Ising model on the square-octagon lattice, with J₁, J₂, J₃, J₅ and J₆

The infinite square-octagon lattice consists of the integer points (x, y) with exactly one coordinate divisible by 3, with metric R² = x² + y². Each site has a spin σ = ±1, and H = Σ J σᵢσⱼ, counting each pair once, with couplings labelled by symmetry class.

class | R² | example | pairs per site
1 | 1 | (1,0) to (2,0) | 1/2
2 | 2 | (1,0) to (0,1) | 1
3 | 4 | (−1,0) to (1,0) | 1/2
5 | 8 | (2,0) to (0,2) | 1
6 | 9 | (−2,0) to (1,0) | 1

Bound the ground-state energy per site, E₀, for (J₁, J₂, J₃, J₅, J₆) = (−3, 1, 2, −2, −1), (3, 1, 1, −1, 1), (8, −5, 8, 7, 9), (6, 4, −5, 3, −5) and (−4, 1, 2, 1, 1).

With spatial averages C = ⟨σᵢσⱼ⟩, the energy per site is E = (1/2)J₁C₁ + J₂C₂ + (1/2)J₃C₃ + J₅C₅ + J₆C₆. An inequality that holds in every state of a small cluster can be averaged over all the cluster's symmetry images. That makes it a linear constraint on these moments in any configuration, periodic or not. Below, a, b, c, … are the values on a cluster's sites, in order, and brackets give the classes of their pairs. Each step adds a constraint that the last optimum violates, and minimizes E again. The steps were picked from a wider search, with the final certificate known.

For (−3, 1, 2, −2, −1), E = −(3/2)C₁ + C₂ + C₃ − 2C₅ − C₆. Term by term, E ≥ −13/2 at the moments (C₁, C₂, C₃, C₅, C₆) = (1, −1, −1, 1, 1).
On the straight row a (−1,0), b (1,0), c (2,0) [bc in class 1; ab in 3; ac in 6], ⟨(a+b−c)²⟩ = 3 − 2C₁ + 2C₃ − 2C₆ ≥ 1, as the sum is odd, so L₁ = 1 − C₁ + C₃ − C₆ ≥ 0. It was −2 at the last optimum; now linear programming gives E ≥ −9/2 at (1, −1, −1, 1, −1).
On the right triangle a (−1,0), b (1,0), c (0,1) [ac, bc in 2; ab in 3], (a+b+c)² ≥ 1 gives L₂ = 1 + 2C₂ + C₃ ≥ 0. It was −2, but (1, −1, 1, 1, 1) still reaches −9/2.
On a (1,0), b (2,0), c (0,2), d (0,1) [ab, cd in 1; da in 2; bc in 5], one of a = b, b = c, c = d, d ≠ a must fail. Their failure rates obey 2(1 − C₁)/2 + (1 − C₅)/2 + (1 + C₂)/2 ≥ 1, or L₃ = 2 − 2C₁ + C₂ − C₅ ≥ 0. It was −2; now E ≥ −37/10 at (1/5, −3/5, 1/5, 1, 1).
On a (0,2), b (−2,0), c (1,0), d (2,0) [cd in 1; ab, da in 5; bc in 6], one of a = b, b = c, c ≠ d, d = a must fail. Their failure rates obey 2(1 − C₅)/2 + (1 − C₆)/2 + (1 + C₁)/2 ≥ 1, or L₄ = 2 + C₁ − 2C₅ − C₆ ≥ 0. It was −4/5; now E ≥ −7/2 at (1/3, −1/3, −1/3, 1, 1/3).
On (1,0), (2,0), (0,2) [ab in 1; ac in a further class 4, with R² = 5; bc in 5], (a−b+c)² ≥ 1 gives 1 − C₁ − C₅ + C₄ ≥ 0. On a (0,−1), b (−1,0), c (1,0), d (2,0), e (0,1) [cd in 1; ab, ac, be, ce in 2; ae, bc in 3; ad, de in 4; bd in 6], ⟨(a+b+c−d+e)²⟩ = 5 − 2C₁ + 8C₂ + 4C₃ − 2C₆ − 4C₄ ≥ 1, so 2 − C₁ + 4C₂ + 2C₃ − C₆ − 2C₄ ≥ 0. Adding these two with weights 2 and 1 cancels C₄ and leaves L₅ = 4 − 3C₁ + 4C₂ + 2C₃ − 2C₅ − C₆ ≥ 0. It was −4/3; now E ≥ −13/4 at (1/2, 0, 0, 1, 1/2).
The certificate is E + 13/4 = (5/8)L₁ + (1/4)L₃ + (3/16)L₄ + (3/16)L₅ + (1 − C₅), in which no term is negative. From above, a search of periodic cells suggests σ = −1 only where y ≡ 0, 1, 2, 3, 5, 10 mod 12 (16-site cell). Per cell 2 of 8, 8 of 16, 4 of 8, 0 of 16 and 4 of 16 pairs are antiparallel, which matches the optimum, so E₀ = −13/4.
Relative to the ordering energy (a uniformly random configuration’s energy minus this one’s), 13/4, the gap went 100%, 38%, 38%, 14%, 7.7%, 0, and dropping one constraint reopens it to 38% (L₁), 7.7% (L₃), 3.3% (L₄) or 7.7% (L₅). For general couplings the multipliers are (2J₃ − J₁ − 4J₂ − 2J₆)/8 on L₁, (−J₁ − 2J₃ − 2J₆)/4 on L₃, (J₁ + 4J₂ − 6J₃ − 14J₆)/16 on L₄, (J₁ + 4J₂ + 2J₃ + 2J₆)/16 on L₅ and J₃ + 2J₆ − J₂ − J₅ on (1 − C₅). Varying J₂ alone, the proof holds for 1/4 ≤ J₂ ≤ 2. Below 1/4 the structure is beaten by σ = +1 everywhere, with moments (1, 1, 1, 1, 1).

For (3, 1, 1, −1, 1), E = (3/2)C₁ + C₂ + (1/2)C₃ − C₅ + C₆. With L₁ to L₅, E ≥ −4 at (−1, −1, 1, 1, −1).
On a (2,0), b (0,2), c (0,1), d (1,0) [bc, da in 1; cd in 2; ab in 5], one of a = b, b ≠ c, c ≠ d, d ≠ a must fail. Their failure rates obey (1 − C₅)/2 + 2(1 + C₁)/2 + (1 + C₂)/2 ≥ 1, or L₆ = 2 + 2C₁ + C₂ − C₅ ≥ 0. It was −2; now E ≥ −13/4 at (−1/2, 0, −1, 1, −1).
On the sites of L₁, (a+b+c)² ≥ 1 gives L₇ = 1 + C₁ + C₃ + C₆ ≥ 0. It was −3/2; now E ≥ −14/5 at (−1/5, −3/5, 1/5, 1, −1).
On a (−2,0), b (0,−2), c (0,1), d (1,0) [cd in 2; ab in 5; bc, da in 6], one of a = b, b ≠ c, c ≠ d, d ≠ a must fail. Their failure rates obey (1 − C₅)/2 + 2(1 + C₆)/2 + (1 + C₂)/2 ≥ 1, or L₈ = 2 + C₂ − C₅ + 2C₆ ≥ 0. It was −8/5; now E ≥ −7/3 at (−1/3, −1/3, −1/3, 1, −1/3).
On (1,0), (2,0), (0,2) [ab in 1; ac in 4; bc in 5], (a+b−c)² ≥ 1 gives 1 + C₁ − C₅ − C₄ ≥ 0. On a (0,−1), b (−1,0), c (1,0), d (2,0), e (0,1) [cd in 1; ab, ac, be, ce in 2; ae, bc in 3; ad, de in 4; bd in 6], ⟨(a+b+c+d+e)²⟩ = 5 + 2C₁ + 8C₂ + 4C₃ + 2C₆ + 4C₄ ≥ 1, so 2 + C₁ + 4C₂ + 2C₃ + C₆ + 2C₄ ≥ 0. Adding these two with weights 2 and 1 cancels C₄ and leaves L₉ = 4 + 3C₁ + 4C₂ + 2C₃ − 2C₅ + C₆ ≥ 0. It was −4/3; now E ≥ −9/4 at (−1/2, 0, 0, 1, −1/2).
The certificate is E + 9/4 = (15/32)L₆ + (3/8)L₇ + (9/32)L₈ + (1/16)L₉ + (1/8)(1 − C₅). Take σ = −1 only where 2x + 3y ≡ 0, 1, 2, 3, 5, 10 mod 12 (16-site cell). Per cell 6 of 8, 8 of 16, 4 of 8, 0 of 16 and 12 of 16 pairs are antiparallel, which matches the optimum, so E₀ = −9/4.
Relative to the ordering energy, 9/4, the gap went 78%, 44%, 24%, 3.7%, 0, and dropping one constraint reopens it to 16% (L₆), 33% (L₇), 14% (L₈) or 3.7% (L₉). As C₆ = −1/2 + (1/16)L₆ + (1/4)L₇ + (7/16)L₈ − (1/8)L₉ − (1/4)(1 − C₅), any configuration within ε of E₀ has −1/2 − 2ε ≤ C₆ ≤ −1/2 + (14/9)ε.

For (8, −5, 8, 7, 9), E = 4C₁ − 5C₂ + 4C₃ + 7C₅ + 9C₆. With L₁ to L₉, E ≥ −21 at (−1, 1, 1, −1, −1).
On a (1,0), b (0,1), c (0,−2), d (−2,0) [ab in 2; cd in 5; bc, da in 6], one of a = b, b ≠ c, c ≠ d, d ≠ a must fail. Their failure rates obey (1 − C₂)/2 + 2(1 + C₆)/2 + (1 + C₅)/2 ≥ 1, or L₁₀ = 2 − C₂ + C₅ + 2C₆ ≥ 0. It was −2; now E ≥ −16 at (−1, 1, 0, −1, 0).
On the sites of L₂, (a+b−c)² ≥ 1 gives L₁₁ = 1 − 2C₂ + C₃ ≥ 0. It was −1; now E ≥ −15 at (−1, 3/5, 1/5, −1, −1/5).
On a (1,0), b (−2,0), c (0,2), d (2,0) [da in 1; bc, cd in 5; ab in 6], one of a = b, b ≠ c, c ≠ d, d ≠ a must fail. Their failure rates obey (1 − C₆)/2 + 2(1 + C₅)/2 + (1 + C₁)/2 ≥ 1, or L₁₂ = 2 + C₁ + 2C₅ − C₆ ≥ 0. It was −4/5; now E ≥ −43/3 at (−1/3, 1/3, −1/3, −1, −1/3).
On (−2,0), (1,0), (0,2) [bc in 4; ac in 5; ab in 6], (a+b+c)² ≥ 1 gives 1 + C₅ + C₆ + C₄ ≥ 0. On a (0,−1), b (−1,0), c (1,0), d (2,0), e (0,1) [cd in 1; ab, ac, be, ce in 2; ae, bc in 3; ad, de in 4; bd in 6], ⟨(b+c+d−a−e)²⟩ = 5 + 2C₁ − 8C₂ + 4C₃ + 2C₆ − 4C₄ ≥ 1, so 2 + C₁ − 4C₂ + 2C₃ + C₆ − 2C₄ ≥ 0. Adding these two with weights 2 and 1 cancels C₄ and leaves L₁₃ = 4 + C₁ − 4C₂ + 2C₃ + 2C₅ + 3C₆ ≥ 0. It was −4/3; now E ≥ −27/2 at (−1/2, 0, 0, −1, −1/2).
The certificate is E + 27/2 = (11/4)L₇ + (5/2)L₁₀ + (5/8)L₁₂ + (5/8)L₁₃ + 2(1 + C₅). Take σ = −1 only where 2x + y ≡ 0, 1 mod 4 (16-site cell). Per cell 6 of 8, 8 of 16, 4 of 8, 16 of 16 and 12 of 16 pairs are antiparallel, which matches the optimum, so E₀ = −27/2.
Relative to the ordering energy, 27/2, the gap went 56%, 19%, 11%, 6.2%, 0, and dropping one constraint reopens it to 19% (L₇), 19% (L₁₀), 2.6% (L₁₂) or 6.2% (L₁₃). The simpler choice of σ = −1 only where 3x + y ≡ 0, 1, 5 mod 6 (8-site cell) has moments (−1, −1, 1, −1, −1), so the certificate's nonzero term is L₁₃ = 4, and it lies (5/8)·4 = 5/2 above the lower bound.

For (6, 4, −5, 3, −5), E = 3C₁ + 4C₂ − (5/2)C₃ + 3C₅ − 5C₆. With L₁ to L₁₃, E ≥ −139/10 at (−3/5, −1, 1, −1/5, 1).
On the sites of L₁, (b+c−a)² ≥ 1 gives L₁₄ = 1 + C₁ − C₃ − C₆ ≥ 0. It was −8/5; now E ≥ −23/2 at (1, −1, 1, −1, 1).
The certificate is E + 23/2 = (1/2)L₂ + 3L₁₄ + 3(1 + C₂) + 3(1 + C₅) + 2(1 − C₆). Take σ = −1 only where x ≡ 1, 2 mod 3 (4-site cell). Per cell 0 of 2, 4 of 4, 0 of 2, 4 of 4 and 0 of 4 pairs are antiparallel, which matches the optimum, so E₀ = −23/2.
Relative to the ordering energy, 23/2, the gap went 21%, 0, and dropping one constraint reopens it to 21% (L₁₄). Dropping just L₂ costs nothing. As C₃ = 1 + L₂ − 2(1 + C₂), and C₃ ≤ 1 always, any configuration within ε of E₀ has 1 − (2/3)ε ≤ C₃ ≤ 1.

For (−4, 1, 2, 1, 1), E = −2C₁ + C₂ + C₃ + C₅ + C₆. With L₁ to L₁₄, E ≥ −22/5 at (1, −1/5, −3/5, −1, −3/5).
On a (2,0), b (1,0), c (0,1), d (0,2) [ab, cd in 1; bc in 2; da in 5], one of a = b, b = c, c = d, d ≠ a must fail. Their failure rates obey 2(1 − C₁)/2 + (1 − C₂)/2 + (1 + C₅)/2 ≥ 1, or L₁₅ = 2 − 2C₁ − C₂ + C₅ ≥ 0. It was −4/5; now E ≥ −4 at (1, −1, 1, −1, −1).
The certificate is E + 4 = L₂ + (1/2)L₁₀ + (1/2)L₁₅ + (1 − C₁). Take σ = −1 only where x − y ≡ 1, 2 mod 6 (8-site cell). Per cell 0 of 4, 4 of 8, 4 of 4, 4 of 8 and 8 of 8 pairs are antiparallel, and the moments are (1, 0, −1, 0, −1), so E₀ = −4.
Relative to the ordering energy, 4, the gap went 10%, 0, and dropping one constraint reopens it to 25% (L₂) or 10% (L₁₅). Dropping just L₁₀ costs nothing. The simpler choice of σ = −1 only where x ≡ 1, 2 mod 3 (4-site cell) has moments (1, −1, 1, −1, 1), so the certificate's nonzero term is L₁₀ = 4, and it lies (1/2)·4 = 2 above the lower bound.

The searches whose results were kept took 0.05 s, with candidate clusters and inequalities already listed.